Density-matrix bounds for chloramine (H₂NCl) as the N–Cl bond stretches, (6e, 6o)

The model geometry is Cs, with these bond lengths in Å: N–Cl 1.75; each N–H 1.02. Angles: H1–N–H2 105°, H1–N–Cl 104°. From there N–Cl is set to r = 1.5, 1.75, 2.1, 2.5, 3, 3.5 and 4.4 Å, the pieces moving rigidly. At each point H is the Coulomb Hamiltonian of 6 electrons in the 6 natural orbitals of a ¹A′ CASSCF/cc-pVDZ solution, with 10 inner orbitals (8 a′, 2 a″) kept full. This finite model is defined by its integrals in double precision, and its lower bounds say nothing about the continuum.

Orbitals at 1.75 Å (Cs labels; main atomic weights):
1 (a′): σ(N–H); N 2p 55%, H 1s 33%
2 (a″): σ(N–H); N 2p 60%, H 1s 38%
3 (a′): σ(N–Cl); Cl 3p 52%, N 2p 45%
4 (a′): σ*(N–Cl); Cl 3p 42%, N 2p 40%
5 (a′): σ*(N–H); H 1s 52%, N 2p 20%, non-valence 12%
6 (a″): σ*(N–H); H 1s 58%, N 2p 33%

E(r) is H's lowest singlet eigenvalue, in millihartree (mEh) from −515.071 hartree. The correlation energy will mean its depth below the restricted Hartree–Fock solution of H that is reached from Φ, the closed-shell determinant of these orbitals with most weight in that state. How do the lower bounds hold up along this path, and do MP2 or coupled cluster fall below them?

Energy bounds are rounded outwards (lower ones down, upper ones up), and MP2, CCSD and CCSD(T) energies towards E. The bounds' gaps, and the percentages that follow, come from the printed numbers.

⟨H⟩ is linear in the one- and two-electron density matrices (the moments), so its minimum under conditions that every state obeys is a lower bound, here certified in interval arithmetic. The minimizing moments are called the optimum. With annihilators a, occupations n = a†a and their total N, ⟨B†B⟩ ≥ 0 for any linear combination B of monomials aa (D), a†a† (Q) or a†a (G). For aaa (T1) or a†aa (T2), the three-electron terms cancel in ⟨B†B + BB†⟩ ≥ 0. The moments are spin-invariant, and obey the sum rules ⟨X(N − 6)⟩ = ⟨XS_z⟩ = 0 for X = 1 or a†a.

Full CI gives the trial state Ψ (¹A′), which is numerically exact, so the gaps below are the lower bounds' own slack.
r | natural occupations | weight of Φ | correlation energy | E ≤
1.5 Å | 1.98 1.98 1.98 0.02 0.02 0.02 | 0.97 | 72.0 | −29.100
1.75 Å | 1.98 1.98 1.96 0.04 0.02 0.02 | 0.96 | 81.0 | −81.175
2.1 Å | 1.98 1.98 1.88 0.12 0.02 0.02 | 0.92 | 99.0 | −63.384
2.5 Å | 1.98 1.98 1.67 0.34 0.02 0.02 | 0.81 | 133 | −31.865
3 Å | 1.98 1.98 1.35 0.65 0.02 0.02 | 0.66 | 184 | −12.982
3.5 Å | 1.98 1.98 1.15 0.85 0.02 0.02 | 0.56 | 224 | −7.478
4.4 Å | 1.98 1.98 1.03 0.97 0.02 0.02 | 0.50 | 262 | −5.385

Lower bounds, with each gap as a share of the correlation energy:
r | DQ | DQG | DQG+T1 | DQG+T1+T2
1.5 Å | −306 (385%) | −32.48 (4.7%) | −29.990 (1.2%) | −29.252 (0.21%)
1.75 Å | −380 (369%) | −85.38 (5.2%) | −82.404 (1.5%) | −81.373 (0.24%)
2.1 Å | −355 (295%) | −68.76 (5.4%) | −64.897 (1.5%) | −63.592 (0.21%)
2.5 Å | −318 (215%) | −37.74 (4.4%) | −33.118 (0.94%) | −32.038 (0.13%)
3 Å | −309 (161%) | −18.76 (3.1%) | −13.864 (0.48%) | −13.100 (0.064%)
3.5 Å | −311 (136%) | −13.19 (2.6%) | −8.121 (0.29%) | −7.563 (0.038%)
4.4 Å | −316 (119%) | −11.04 (2.2%) | −5.866 (0.18%) | −5.453 (0.026%)
mean seconds | 0.02 | 0.05 | 0.09 | 0.4

Next is the DQG optimum, uncertified. An eigenvalue is the least value of a condition's mean square over B with coefficients of norm 1 (– if above −10⁻⁵).
r | DQG gap | largest difference from Ψ's occupations | T1 eigenvalue | T2 eigenvalue | gap closed by T1
1.5 Å | 3.38 | 0.0022 | −0.0029 | −0.0038 | 74%
1.75 Å | 4.205 | 0.0028 | −0.0037 | −0.0050 | 71%
2.1 Å | 5.376 | 0.0058 | −0.0041 | −0.0068 | 72%
2.5 Å | 5.875 | 0.0041 | −0.0049 | −0.0080 | 79%
3 Å | 5.778 | 0.0044 | −0.0056 | −0.010 | 85%
3.5 Å | 5.712 | 0.0043 | −0.0063 | −0.012 | 89%
4.4 Å | 5.655 | 0.0043 | −0.0067 | −0.013 | 91%

At 1.75 Å, Ψ has the leading weights |222000⟩ 0.958, |220200⟩ 0.016, |112011⟩ 0.0073 (digits are occupations of that point's natural orbitals, in order). The DQG optimum violates T2, for example on orbitals 1, 2 [σ(N–H)] and 6 [σ*(N–H)]. Take B₁ = a†₂↓a₆↑a₁↑ and B₂ = a†₁↓a₆↑a₂↑ (braces are anticommutators).
rounded mean of | Ψ | DQG
{B₁†, B₁} = n₁↑(1−n₂↓)n₆↑ + (1−n₁↑)n₂↓(1−n₆↑) = n₂↓ − n₁↑n₂↓ + n₁↑n₆↑ − n₂↓n₆↑ | 0.0113 | 0.0126
{B₂†, B₂} = (1−n₁↓)n₂↑n₆↑ + n₁↓(1−n₂↑)(1−n₆↑) | 0.0016 | −0.0001
{B₁†, B₂} = −[n₆↑ + (1−n₆↑)]a†₁↑a†₁↓a₂↓a₂↑ = −a†₁↑a†₁↓a₂↓a₂↑ | −0.0036 | −0.0044
The last column's −0.0001 for B₂ is already impossible, and the cross term makes it worse. For B = B₁ + 2B₂, ⟨B†B + BB†⟩ = 0.0126 − 4×0.0001 − 4×0.0044 = −0.0054, against 0.0033 in Ψ. Alone, this 2×2 block gives E ≥ −85.31, closing 1.7% of the gap.

That optimum also violates T1, for example on orbitals 2 [σ(N–H)] and 5, 6 [σ*(N–H)]. Take B₁ = a₅↓a₅↑a₂↑ and B₂ = a₆↓a₆↑a₂↑.
rounded mean of | Ψ | DQG
{B₁†, B₁} = n₂↑n₅↑n₅↓ + (1−n₂↑)(1−n₅↑)(1−n₅↓) = 1 − n₂↑ − n₅↑ − n₅↓ + n₂↑n₅↑ + n₂↑n₅↓ + n₅↑n₅↓ | 0.0112 | 0.0118
{B₂†, B₂} = n₂↑n₆↑n₆↓ + (1−n₂↑)(1−n₆↑)(1−n₆↓) | 0.0015 | −0.0001
{B₁†, B₂} = [n₂↑ + (1−n₂↑)]a†₅↑a†₅↓a₆↓a₆↑ = a†₅↑a†₅↓a₆↓a₆↑ | 0.0034 | 0.0039
The last column's −0.0001 for B₂ is already impossible, and the cross term makes it worse. For B = B₁ − 2B₂, ⟨B†B + BB†⟩ = 0.0118 − 4×0.0001 − 4×0.0039 = −0.0042, against 0.0036 in Ψ. Alone, this 2×2 block gives E ≥ −85.33, closing 1.2% of the gap.

At 2.5 Å, where the DQG gap is largest in mEh, Ψ has the leading weights |222000⟩ 0.814, |220200⟩ 0.161, |112011⟩ 0.0070. The DQG optimum violates T1, for example on orbitals 1, 2 [σ(N–H)] and 5 [σ*(N–H)]. Take B₁ = a₅↑a₂↓a₂↑ and B₂ = a₅↑a₁↓a₁↑.
rounded mean of | Ψ | DQG
{B₁†, B₁} = n₂↑n₂↓n₅↑ + (1−n₂↑)(1−n₂↓)(1−n₅↑) = 1 − n₂↑ − n₂↓ − n₅↑ + n₂↑n₂↓ + n₂↑n₅↑ + n₂↓n₅↑ | 0.0114 | 0.0124
{B₂†, B₂} = n₁↑n₁↓n₅↑ + (1−n₁↑)(1−n₁↓)(1−n₅↑) | 0.0018 | 0.0000
{B₁†, B₂} = [n₅↑ + (1−n₅↑)]a†₂↑a†₂↓a₁↓a₁↑ = a†₂↑a†₂↓a₁↓a₁↑ | 0.0040 | 0.0056
In the last column B₂ has a mean square of about zero, which by Cauchy–Schwarz leaves no room for such a cross term. For B = B₁ − 2B₂, ⟨B†B + BB†⟩ = 0.0124 + 4×0.0000 − 4×0.0056 = −0.0100, against 0.0026 in Ψ. Alone, this 2×2 block gives E ≥ −37.56, closing 3.1% of the gap.

That optimum also violates T2, for example on orbitals 1 [σ(N–H)], 3 [σ(N–Cl)], 4 [σ*(N–Cl)] and 5 [σ*(N–H)]. Take B₁ = a†₃↓a₄↓a₁↑ and B₂ = a†₃↓a₅↓a₃↑.
rounded mean of | Ψ | DQG
{B₁†, B₁} = n₁↑(1−n₃↓)n₄↓ + (1−n₁↑)n₃↓(1−n₄↓) = n₃↓ − n₁↑n₃↓ + n₁↑n₄↓ − n₃↓n₄↓ | 0.1718 | 0.1699
{B₂†, B₂} = n₃↑(1−n₃↓)n₅↓ + (1−n₃↑)n₃↓(1−n₅↓) | 0.0020 | −0.0001
{B₁†, B₂} = [(1−n₃↓) + n₃↓]a†₁↑a†₄↓a₅↓a₃↑ = a†₁↑a†₄↓a₅↓a₃↑ | 0.0104 | 0.0201
The last column's −0.0001 for B₂ is already impossible, and the cross term makes it worse. For B = B₁ − 6B₂, ⟨B†B + BB†⟩ = 0.1699 − 36×0.0001 − 12×0.0201 = −0.0749, against 0.1190 in Ψ. Alone, this 2×2 block gives E ≥ −37.57, closing 2.9% of the gap.

At 4.4 Å, Ψ has the leading weights |222000⟩ 0.501, |220200⟩ 0.474, |112011⟩ 0.0046. The DQG optimum violates T1, for example on orbitals 1 [σ(N–H)], 3 [σ(N–Cl)], 4 [σ*(N–Cl)] and 5 [σ*(N–H)]. Take B₁ = a₄↓a₄↑a₁↑ and B₂ = a₅↓a₄↑a₃↑.
rounded mean of | Ψ | DQG
{B₁†, B₁} = n₁↑n₄↑n₄↓ + (1−n₁↑)(1−n₄↑)(1−n₄↓) = 1 − n₁↑ − n₄↑ − n₄↓ + n₁↑n₄↑ + n₁↑n₄↓ + n₄↑n₄↓ | 0.4849 | 0.4851
{B₂†, B₂} = n₃↑n₄↑n₅↓ + (1−n₃↑)(1−n₄↑)(1−n₅↓) | 0.0017 | 0.0001
{B₁†, B₂} = [n₄↑ + (1−n₄↑)]a†₁↑a†₄↓a₅↓a₃↑ = a†₁↑a†₄↓a₅↓a₃↑ | −0.0197 | −0.0374
In the last column the cross term's size exceeds the Cauchy–Schwarz limit √(0.4851×0.0001) = 0.0070. For B = B₁ + 9B₂, ⟨B†B + BB†⟩ = 0.4851 + 81×0.0001 − 18×0.0374 = −0.1800, against 0.2680 in Ψ. Alone, this 2×2 block, the better of two tried, gives E ≥ −10.35, closing 12% of the gap.

MP2, CCSD (iterated from the CISD amplitudes) and CCSD(T) are floating-point values for the same H, on the restricted Hartree–Fock solution that Φ relaxes to. A value below a lower bound is marked with the first rung that shows it. Unmarked values lie above E.
r | HOMO–LUMO gap (hartree) | MP2 | CCSD | CCSD(T)
1.5 Å | 1.30 | −17.1 | −28.79 | −28.943
1.75 Å | 0.94 | −66.2 | −80.63 | −80.95
2.1 Å | 0.58 | −38.9 | −62.29 | −63.09
2.5 Å | 0.38 | 10.3 | −29.99 | −32.17 < DQG+T1+T2
3 Å | 0.26 | 49.4 | −11.06 | −16.9 < DQG+T1
3.5 Å | 0.19 | 56.8 | −6.39 | −17.0 < DQG
4.4 Å | 0.13 | 21.5 | −5.363 | −20.6 < DQG
CCSD(T) is below this H's exact energy at 2.5 Å, 3 Å, 3.5 Å and 4.4 Å, at 4.4 Å by at least −5.453 − (−20.6) = 15.147 mEh (5.8% of the correlation energy).

One point's lower bound and another's upper bound enclose E(4.4 Å) − E(1.75 Å), which the trial energies put at 75.79.
conditions | at least | at most | width over that
DQG | −11.04 − (−81.175) = 70.135 | −5.385 − (−85.38) = 79.995 | 13%
DQG+T1 | −5.866 − (−81.175) = 75.309 | −5.385 − (−82.404) = 77.019 | 2.3%
DQG+T1+T2 | −5.453 − (−81.175) = 75.722 | −5.385 − (−81.373) = 75.988 | 0.35%
DQG proves that 1.75 Å is the lowest of these points in this orbital space, whereas DQ cannot rule out 1.5 Å, 2.1 Å, 2.5 Å, 3 Å, 3.5 Å or 4.4 Å.